Boundary terms in a cluster bound for the extended Hubbard model on the chain of linked squares at n = 1

Spin-½ electrons move on an infinite one-dimensional lattice with sites A, B, C and D in each cell. Each cell's bonds, with the far end's cell offset in brackets, are of two types:
  α (in squares): A–B, A–C, B–D, C–D
  β (links): D–A(1)
Coordination numbers are 3 for A and D, and 2 for B and C.

  H = Σ_bonds [−t T_ij + V q_i q_j] + Σ_sites (U/2) q_i²,

with T_ij = Σ_σ (c†_iσ c_jσ + h.c.) and q_i = n_i − 1. Here t = 1, V = 1.5 and U = 4. There is n = 1 electron per site, and e is the ground-state energy per site.

Take the cluster A0 B0 C0 D0 A1, with sites numbered 1 to 5 in that order. Sites are named by position, so B1 is site B of cell 1. Which equalities between the means of equivalent operators raise its lower bound on e most, starting from equal weights?

Bounds are rounded outwards (lower ones down, upper ones up). Gaps and percentages come from the printed numbers.

Averaging a ground state over the lattice's symmetries keeps its energy and gives equivalent terms equal means. The equivalent sites are A ~ D and B ~ C. So if a cluster operator h has the same total coefficient, for each type of term, as one cell of H, then 4e = ⟨h⟩, which is at least the lowest level λ of h over all sectors of particle number and Sᶻ. Particle–hole symmetry makes a chemical potential unnecessary. A cluster's means refer to the lowest state of h, or to a mixture if there are several. The cluster has the bonds α 12 13 24 34, β 45. Equal weights give
  h = −(T_12 + T_13 + T_24 + T_34 + T_45) + (4/3)(q_1² + q_4² + q_5²) + 2(q_2² + q_3²) + 1.5(q_1 q_2 + q_1 q_3 + q_2 q_4 + q_3 q_4 + q_4 q_5),
and e ≥ −0.9836. The largest sector has 100 states. Some of the means that should agree are (uncertified)
  q_1² 0.353, q_4² 0.411, q_5² 0.360;
  T_12 1.150, T_24 0.585;
  q_1 q_2 −0.155, q_2 q_4 −0.070.

Upper bounds come from trial states. Uncorrelated sites, filled at random so as to minimize just the on-site terms, have energy 0. A Hartree–Fock state in a doubled cell (local spins up to 0.38, hardly any net spin) gives e ≤ −0.6974. Matrix-product states of bond dimension 16, 40 and 100 give e ≤ −0.7491, −0.7533 and −0.7546. A gap is the distance from a lower bound to −0.7546, relative to the energy 0.7546 gained over the uncorrelated sites.

If operators F and G are equivalent in the lattice, a multiple of F − G may be added to h, and the best one forces ⟨F⟩ = ⟨G⟩. Below, operators are averaged over the permutations generated by (2 3). We write S_i for the spin at i, Y_ij = Σ_σ (c†_iσ c_jσ + h.c.)(n_i,−σ − n_j,−σ)², S_ij = ½ c†_i σ c_j + h.c. (σ being the Pauli matrices) and R_kij = c†_k↑ c†_k↓ (c_i↓ c_j↑ + c_j↓ c_i↑) + h.c. For the five types of operator whose means disagree most, among simple ones on up to three orbitals, imposing just the most violated relation gives
  Y_12 − Y_24, with mean 0.599: e ≥ −0.9274;
  T_12 − T_24, with mean 0.565: e ≥ −0.9379;
  q_4² T_12 − q_1² T_24, with mean 0.268: e ≥ −0.9379;
  R_123 − R_423, with mean 0.204: e ≥ −0.9537;
  S_2·S_4 − S_1·S_2, with mean 0.193: e ≥ −0.9398.
Each step below makes such trials and keeps the best, reoptimizing all coefficients. An arrow is a translation, and ~ another symmetry.
step | F | G | their sites | ⟨F⟩, ⟨G⟩ before | both after | lower bound | its rise as a share of the starting gap
1 | Y_12 | Y_24 | A0 B0 ~ B0 D0 | 0.988, 0.389 | 0.708 | −0.9274 | 25%
2 | q_4² T_12 | q_1² T_24 | D0 A0 B0 ~ A0 B0 D0 | 0.354, 0.172 | 0.310 | −0.8987 | 13%
3 | q_4² | q_5² | D0 ~ A1 | 0.383, 0.287 | 0.388 | −0.8889 | 4.3%
4 | S_2·S_4 | S_1·S_2 | B0 D0 ~ A0 B0 | −0.169, −0.185 | −0.172 | −0.8885 | 0.2%
5 | q_2² T_13 | q_2² T_34 | B0 A0 C0 ~ B0 C0 D0 | 0.118, 0.107 | 0.112 | −0.8881 | 0.2%
6 | q_4 T_23 | q_1 T_23 | D0 B0 C0 ~ A0 B0 C0 | −0.237, −0.240 | −0.237 | −0.8880 | 0.04%
7 | S_4·S_23 | S_1·S_23 | D0 B0 C0 ~ A0 B0 C0 | −0.106, −0.109 | −0.107 | −0.8880 | 0%

Steps 1, 2, 4, 5, 6 and 7 bring in operators that h did not contain. Rounded to three decimals, the final certificate adds to h
  0.484(Y_12 − Y_24) + 0.613(q_4² T_12 − q_1² T_24) + 0.917(q_4² − q_5²) + 0.465(S_2·S_4 − S_1·S_2) + 0.118(q_2² T_13 − q_2² T_34) + 0.387(q_4 T_23 − q_1 T_23) + 0.034(S_4·S_23 − S_1·S_23).
With 0, 1, 2, … electrons the lowest levels are about 15.50, 7.33, 1.03, −2.06, −3.39, −3.552, −3.39, −2.06, 1.03, 7.33, 15.50. The proved minimum gives e ≥ −3.5519/4 ≥ −0.8880.

Optimizing the weights of H's terms imposes 4 relations and gives −0.8921. Whole families, with P_ij = c†_i↑ c†_i↓ c_j↓ c_j↑ + h.c. and X_ij = Σ_σ (c†_iσ c_jσ + h.c.)(n_i,−σ − ½), add to that:
family | more relations | lower bound | share of that gap closed
+ S_i·S_j | 1 | −0.8878 | 3.1%
+ S_k·S_ij | 1 | −0.8884 | 2.7%
+ q_k² S_i·S_j | 3 | −0.8886 | 2.5%
+ Y_ij | 1 | −0.8887 | 2.5%
+ X_ij | 1 | −0.8896 | 1.8%
+ q_k² T_ij | 2 | −0.8904 | 1.2%
+ q_i² q_j² | 1 | −0.8911 | 0.7%
+ P_ij | 1 | −0.8919 | 0.1%
+ R_kij | 1 | −0.8919 | 0.1%
+ the families on up to two orbitals together | 5 | −0.8877 | 3.2%
+ the families on up to three orbitals together | 13 | −0.8877 | 3.2%
The first eight families' largest mismatches at the optimized weights are S_2·S_4 −0.160 against S_1·S_2 −0.210; S_1·S_23 −0.050 against S_4·S_23 −0.119; q_2² S_3·S_4 −0.003 against q_2² S_1·S_3 −0.019; Y_12 0.732 against Y_24 0.682; X_41 0.028 against X_14 −0.002; q_1² T_24 0.353 against q_4² T_12 0.338; q_1² q_2² 0.140 against q_2² q_4² 0.133; P_24 0.092 against P_12 0.090.
The family q_k T_ij, with one relation, gains next to nothing alone and has no row. The last row took <0.1 s from a warm start, and the seven chosen relations reach 99.7% of its gain over their starting point.

The gap 0.1331 of the best bound splits among the terms of H by the difference of their uncertified means:
term | coefficient per site | mean in the bound | in the best trial state | part of the gap
q_i² on A and D | 1 | 0.387 | 0.305 | −0.082
q_i² on B and C | 1 | 0.239 | 0.197 | −0.042
T_ij on α bonds | −1 | 0.920 | 0.835 | 0.085
q_i q_j on α bonds | 1.5 | −0.119 | −0.089 | 0.045
T_ij on β bonds | −0.25 | 1.328 | 0.972 | 0.089
q_i q_j on β bonds | 0.375 | −0.223 | −0.123 | 0.038

Result: −0.8877 ≤ e ≤ −0.7546, a gap of 18%. The lower bound comes from adding the families on up to two orbitals together, by a separate certificate that is not shown. The best mean-field energy found, −0.6974, is too high by 0.0572 to 0.1903.